Weighted clusters for the spin-1 Heisenberg model in a field on the face-centred cubic lattice, h = 3.5

Spins 1 sit on the infinite face-centred cubic lattice. Its 3D cell has one site (A), and A(1,0,0) is A shifted by (1,0,0) cells. Each cell's six bonds are equivalent, with J = 1: A–A(1,0,0), A–A(0,1,0), A–A(0,0,1), A–A(1,−1,0), A–A(1,0,1), A–A(0,1,1).
H = Σ J Sᵢ·Sⱼ − h Σ Sᶻᵢ counts each bond once, with h = 3.5 and ħ = 1. Bound the ground-state energy per site, e.

Bounds are rounded outwards (lower ones down, upper ones up), and a tiny safety margin can shift even round values. Unless stated otherwise, gaps and percentages come from the printed numbers.

Let c be the mean of ⟨S·S⟩ over the bonds and m that of ⟨Sᶻ⟩ over the sites. Then e = 6c − 3.5 m. Let each bond take the field (7/24)|J| from each end. One bond has S·S = −2, −1, 1 at total spin 0, 1, 2, and its lowest levels there are −2, −31/24, 5/12. Term by term, e ≥ −6 × 2 = −12.0000.

Any state bounds e from above. These repeat a unit along the given cell vectors, perhaps with commuting or disjoint gates on top, so that interval arithmetic can evaluate them on the infinite lattice.
optimized unit | repeated by | e ≤
two unentangled spins | (1,0,0) (1,−1,1) (0,1,1) | −2.3828
two spins with 12 commuting gates exp(−iθSᶻSᶻ), one a bond, in local axes | (1,0,0) (1,−1,1) (0,1,1) | −2.6939
one 10-site cluster | (2,−1,−1) (1,0,2) (0,2,0) | −2.5609
one 10-site cluster joined by three 3-site gates | (2,−1,−1) (1,0,2) (0,2,0) | −2.6376

For Anderson's cluster bound, spread one cell's total couplings, 6 for c and −3.5 for m, over the matching terms in a cluster, to make an operator W. Averaged over its symmetry copies, ⟨W⟩ = e in the ground state, so e ≥ λ for its lowest eigenvalue λ. The weights can be tuned, and other terms added with weights that cancel over equivalent places, since neither changes that average. These are five of 25 clusters tried with tuned weights, each the best trade-off of bound and simplicity in its size range, except III, picked as a weaker contrast:
I, a tetrahedron: A, A(1,0,0), A(0,1,0), A(0,0,−1)
II, a triangle with two of its 22 neighbours: A, A(1,0,0), A(0,0,−1), A(0,1,0), A(0,−1,−1)
III, a square with two of its 26 neighbours: A, A(1,0,0), A(1,1,1), A(0,1,1), A(0,1,0), A(1,0,1)
IV, a bond with five of its 18 neighbours: A, A(1,0,0), A(−1,0,0), A(0,1,0), A(0,0,−1), A(1,−1,0), A(1,0,1)
V, a triangle with six of its 22 neighbours: A, A(1,0,0), A(0,0,−1), A(1,−1,0), A(0,−1,−1), A(1,−1,−1), A(1,0,1), A(1,0,−1), A(−1,0,−1)

The table has certified lower bounds on e, with the number of free weights in brackets. The gap is from a row's best bound to the best trial state's energy, relative to that energy's magnitude, 2.6939.
cluster | sites | bonds | equal weights | tuned weights | added one- and two-site terms | added three-site terms | gap | seconds
I | 4 | 6 | −4.0001 | none free | none free | none free | 48% | 0.3
II | 5 | 8 | −5.2001 | −3.9381 (7) | −3.9070 (32) | −3.8446 (78) | 43% | 1
III | 6 | 12 | −4.5834 | none free | none free | none free | 70% | 1
IV | 7 | 12 | −5.5001 | −3.6743 (7) | −3.6463 (36) | −3.6136 (106) | 34% | 17
V | 9 | 21 | −3.9275 | −3.4754 (6) | −3.4617 (34) | not run | 29% | 34
On V, tuned weights close 37% of the gap from −3.9275 and added one- and two-site terms 1.1%. The 5 sites of II beat the 6 of III by 0.7388.

Number the sites of V from 1 to 9. Each row's terms share its weight evenly.
for | terms | equal weight | mean in a ground state of that W | tuned weight
c | 1–2, 1–3, 2–3 | 6/7 | −0.623 | 1.34
c | 1–4, 1–5, 2–4, 2–6, 3–5, 3–6 | 12/7 | −0.536 | 1.98
c | 1–7, 1–9, 2–7, 2–8, 3–8, 3–9 | 12/7 | −0.429 | 1.79
c | 4–5, 4–6, 5–6 | 6/7 | −0.715 | 0.24
c | 4–7, 5–9, 6–8 | 6/7 | −0.407 | 0.65
m | 1, 2, 3 | −7/6 | −0.164 | −2
m | 4, 5, 6 | −7/6 | 0.046 | −0.9
m | 7, 8, 9 | −7/6 | 0.785 | −0.6
Equal weights let m be −0.164 on site 1 but 0.785 on the equivalent site 7. Tuning gives these two terms the weights −0.67 and −0.20, and both means become 0.165 in a mixture of the tuned W's lowest states. For total Sᶻ = 0, 1, 2, 3, 4, W's lowest levels are −3.4709, −3.4730, −3.4771, −3.4614, −3.3190, and no other sector goes below the least of them. With these rounded weights, interval Cholesky factorization proves W ≥ −3.4771, so e ≥ −3.4771. The table's −3.4754 comes from a separate certificate, with the weights tuned to seven decimals.

That optimum still tells apart operators that the lattice makes equivalent. Added terms equalize the sets (a), (b) and (c) in turn, each the best of up to four tried, using twelve of the 28 further free weights.
set | added terms | mean just before its turn | weight
(a) | SˣSˣ + SʸSʸ on 1–2, 1–3, 2–3 | −0.373 | −0.5
(a) | SˣSˣ + SʸSʸ on 1–4, 1–5, 2–4, 2–6, 3–5, 3–6 | −0.373 | 0.18
(a) | SˣSˣ + SʸSʸ on 1–7, 1–9, 2–7, 2–8, 3–8, 3–9 | −0.334 | 0.13
(a) | SˣSˣ + SʸSʸ on 4–5, 4–6, 5–6 | −0.402 | 0.03
(a) | SˣSˣ + SʸSʸ on 4–7, 5–9, 6–8 | −0.325 | 0.16
(b) | Sᶻ₁(Sᶻ₂)², Sᶻ₁(Sᶻ₃)², (Sᶻ₁)²Sᶻ₂, Sᶻ₂(Sᶻ₃)², (Sᶻ₁)²Sᶻ₃, (Sᶻ₂)²Sᶻ₃ | 0.093 | 0.04
(b) | Sᶻ₁(Sᶻ₄)², Sᶻ₁(Sᶻ₅)², Sᶻ₂(Sᶻ₄)², Sᶻ₂(Sᶻ₆)², Sᶻ₃(Sᶻ₅)², Sᶻ₃(Sᶻ₆)² | 0.089 | −0.14
(b) | (Sᶻ₁)²Sᶻ₄, (Sᶻ₂)²Sᶻ₄, (Sᶻ₁)²Sᶻ₅, (Sᶻ₃)²Sᶻ₅, (Sᶻ₂)²Sᶻ₆, (Sᶻ₃)²Sᶻ₆ | 0.102 | 0.32
(b) | Sᶻ₁(Sᶻ₇)², Sᶻ₁(Sᶻ₉)², Sᶻ₂(Sᶻ₇)², Sᶻ₂(Sᶻ₈)², Sᶻ₃(Sᶻ₈)², Sᶻ₃(Sᶻ₉)² | 0.082 | −0.18
(b) | (Sᶻ₁)²Sᶻ₇, (Sᶻ₂)²Sᶻ₇, (Sᶻ₂)²Sᶻ₈, (Sᶻ₃)²Sᶻ₈, (Sᶻ₁)²Sᶻ₉, (Sᶻ₃)²Sᶻ₉ | 0.099 | 0.2
(b) | Sᶻ₄(Sᶻ₅)², Sᶻ₄(Sᶻ₆)², (Sᶻ₄)²Sᶻ₅, Sᶻ₅(Sᶻ₆)², (Sᶻ₄)²Sᶻ₆, (Sᶻ₅)²Sᶻ₆ | 0.096 | −0.06
(b) | Sᶻ₄(Sᶻ₇)², Sᶻ₅(Sᶻ₉)², Sᶻ₆(Sᶻ₈)² | 0.055 | −0.1
(b) | (Sᶻ₄)²Sᶻ₇, (Sᶻ₆)²Sᶻ₈, (Sᶻ₅)²Sᶻ₉ | 0.098 | −0.08
(c) | Sᶻ₁Sᶻ₈, Sᶻ₃Sᶻ₇, Sᶻ₂Sᶻ₉ | 0.076 | 0.12
(c) | Sᶻ₄Sᶻ₈, Sᶻ₅Sᶻ₇, Sᶻ₅Sᶻ₈, Sᶻ₆Sᶻ₇, Sᶻ₄Sᶻ₉, Sᶻ₆Sᶻ₉ | 0.010 | −0.12
The eight earlier weights are now 1.71, 1.8, 1.75, 0.19, 0.55, −1.89, −0.92, −0.69. With this rounding, W ≥ −3.4663, so e ≥ −3.4663, a gain of 0.0108. With unrounded weights, the three steps bring 20%, 42% and 38% of the gain. The table's −3.4617 comes from a separate certificate, with all 34 free weights tuned to seven decimals.

The best lower bound is the table's entry for V with added one- and two-site terms, whose certificate isn't printed. So −3.4617 ≤ e ≤ −2.6939, which is 0.3111 to 1.0789 below the unentangled state's −2.3828.
uncertified mean | optimum of cluster V | best trial state | difference × coefficient in e
c | −0.4789 | −0.3321 | 0.8808
m | 0.1680 | 0.2004 | −0.1134
The last column adds up to 0.7674, which differs from cluster V's gap of 0.7678 owing to rounding.

Retuning cluster IV, without added terms, at other values of h gives these bounds, beside its uncertified means:
h | e ≥ | c | m
0.5 | −3.5163 | −0.58 | 0.01
1.5 | −3.5419 | −0.58 | 0.04
2.5 | −3.5914 | −0.57 | 0.06
4.5 | −3.8738 | −0.46 | 0.25
5.5 | −4.1395 | −0.44 | 0.28
7.5 | −4.7460 | −0.36 | 0.34
Used as a trial state at another h, the original ground state has energy e + (−m)(h − 3.5), which can't be below that row's bound. Since e ≤ −2.6939, h = 7.5 gives m ≤ (−4.7460 + 2.6939)/(−4) ≤ 0.514 and h = 0.5 gives m ≥ (−3.5163 + 2.6939)/3 ≥ −0.275.